The best order of 8 unequal ions on a ring

8 classical particles move on a circle of radius 1: 2 of kind A (charge q = 1), 2 of kind B (charge q = 2), 2 of kind C (charge q = 3) and 2 of kind D (charge q = 4). A pair at chord distance r adds qq′/r. Find the order in the ground state, and enclose its energy E₀.

Bounds, including the cost of other orders, are rounded outwards (lower ones down, upper ones up), and the closest rival's energy down and its slack up. Percentages come from the printed bounds.

Clusters first. Each pair is best off diametrically opposite, which gives AA 1 × 0.5, AB 4 × 1, AC 4 × 1.5, AD 4 × 2, BB 1 × 2, BC 4 × 3, BD 4 × 4, CC 1 × 4.5, CD 4 × 6, DD 1 × 8. So E₀ ≥ 85. The sum of a triple's three such pair energies has the minimum (certified as below) AAB 2.859 (×2), AAC 3.954 (×2), AAD 5.032 (×2), ABB 4.569 (×2), ABC 6.228 (×8), ABD 7.859 (×8), ACC 8.437 (×2), ACD 10.611 (×8), ADD 13.321 (×2), BBC 9.206 (×2), BBD 11.437 (×2), BCC 12.079 (×2), BCD 14.893 (×8), BDD 18.276 (×2), CCD 19.019 (×2), CDD 23.051 (×2). Each pair lies in 6 triples, and dividing the total by 6 gives E₀ ≥ 96.53. The 70 clusters of 4, divided by 15, give 105.69. The 56 clusters of 5, divided by 20, give 113.44.

In a fixed cyclic order a pair's angle θ stays between 0 and 2π, and with r = 2 sin(θ/2) its energy has a second derivative of at least (1/8)qq′. Under shifts δ with Σqδ = 0, the pairs' Taylor terms ½ × (1/8)qq′(δ − δ′)² add up to (5/4)Σqδ², as Σq = 20. So trial angles with net torques G (per radian) bound their whole order by E ≥ E_trial − Σ (1/5)G²/q. Take ACBCBDAD at 0, 38.4, 84.5, 130.7, 177.2, 229.2, 273, 316.9 degrees. For each later particle, a row gives the distance, the pair energy and the torque on that particle, each calculated from the angles.
A₁ | 0.658, 4.5611, 6.54888 | 1.345, 1.4873, 0.81869 | 1.818, 1.6504, 0.37868 | 1.999, 1.0003, 0.01222 | 1.818, 2.1996, −0.50354 | 1.377, 0.7264, −0.38272 | 0.735, 5.4449, −6.89375
C₂ | 0.783, 7.6622, 9.00361 | 1.442, 6.24, 2.99719 | 1.872, 3.2049, 0.60233 | 1.991, 6.0267, −0.28485 | 1.777, 1.688, −0.43562 | 1.306, 9.1917, −5.33377
B₃ | 0.785, 7.6465, 8.96347 | 1.447, 2.7641, 1.3184 | 1.906, 4.1976, 0.66779 | 1.995, 1.0028, −0.03726 | 1.795, 4.458, −1.09681
C₄ | 0.789, 7.5999, 8.84458 | 1.515, 7.9201, 3.4122 | 1.893, 1.585, 0.27056 | 1.997, 6.0088, −0.16271
B₅ | 0.877, 9.1247, 9.35419 | 1.484, 1.3478, 0.60889 | 1.878, 4.2608, 0.78172
D₆ | 0.746, 5.3621, 6.66933 | 1.386, 11.5478, 6.01046
A₇ | 0.748, 5.3505, 6.63814
particle | G | slack
A₁ | 0.02154 | 9.3×10⁻⁵
C₂ | −0.00001 | 6.7×10⁻¹²
B₃ | 0.00671 | 4.5×10⁻⁶
C₄ | −0.02529 | 4.3×10⁻⁵
B₅ | 0.03273 | 0.00011
D₆ | −0.034 | 5.8×10⁻⁵
A₇ | 0.05504 | 0.00061
D₈ | −0.05672 | 0.00016
The rows' pair energies sum to 17.07 + 34.0135 + 20.069 + 23.1138 + 14.7333 + 16.9099 + 5.3505. The minimum for ACBCBDAD is therefore in [131.2589, 131.2600].

trial for ACBCBDAD | lower | upper | gap/E₀
equal spacing | 128.0 | 131.9 | 3.0%
equilibrium rounded to 5° | 129.6 | 131.5 | 1.4%
equilibrium rounded to 1° | 131.205 | 131.266 | 0.046%
equilibrium rounded to 0.1° | 131.2589 | 131.2600 | 0.00084%
Measured from the final upper bound, the cluster bounds leave 35%, 26%, 19% and 14%.

The closest rival, ACBDACBD, taken at 0, 38.5, 85, 136.8, 180, 218.5, 265, 316.8, has the torques 0.0122, −0.0316, −0.0205, 0.0399, 0.0122, −0.0316, −0.0205, 0.0399, so it can't go below its energy less its slack, 131.26687 − 0.00044 = 131.26643. Certifying all 171 orders (up to rotation and reflection) at their equilibria, in interval arithmetic, took 0.3 s. The table has the lowest 14 and the highest two.
rank | order | spacings, each to the nearest degree | E, at least
1 | ACBCBDAD | 38, 46, 46, 47, 52, 44, 44, 43 | 131.259915
2 | ACBDACBD | 38, 47, 52, 43, 38, 47, 52, 43 | 131.26682
3 | ACADBCBD | 38, 38, 43, 52, 47, 47, 52, 43 | 131.26762
4 | ACBDBCAD | 38, 47, 52, 52, 47, 38, 43, 43 | 131.26818
5 | ACBCADBD | 38, 46, 46, 38, 43, 52, 52, 43 | 131.2800
6 | ACCBBDAD | 39, 53, 46, 40, 52, 44, 44, 43 | 131.2837
7 | ACCADBBD | 39, 53, 39, 43, 52, 40, 52, 43 | 131.2867
8 | ACBDADBC | 38, 46, 52, 44, 44, 52, 46, 38 | 131.2901
9 | ABDACCBD | 33, 51, 43, 39, 53, 47, 52, 43 | 131.3102
10 | ABCCBDAD | 32, 46, 53, 47, 52, 44, 44, 42 | 131.3109
11 | ABDBCCAD | 33, 51, 52, 47, 53, 39, 43, 43 | 131.3117
12 | ACACBDBD | 38, 38, 38, 46, 52, 52, 52, 43 | 131.3122
13 | ACADBBCD | 38, 38, 43, 51, 40, 46, 59, 43 | 131.3255
14 | ACBBDACD | 38, 46, 40, 51, 43, 39, 59, 43 | 131.3289
170 | AABCCDDB | 24, 31, 45, 53, 60, 66, 51, 31 | 131.823
171 | AABCDDCB | 24, 31, 45, 59, 66, 59, 45, 31 | 131.879
The first equilibrium's energy is at most 131.259916. So 131.259915 ≤ E₀ ≤ 131.259916, and the ground state is ACBCBDAD. Any inequivalent order costs at least 0.0069 more, about 0.0053% of E₀.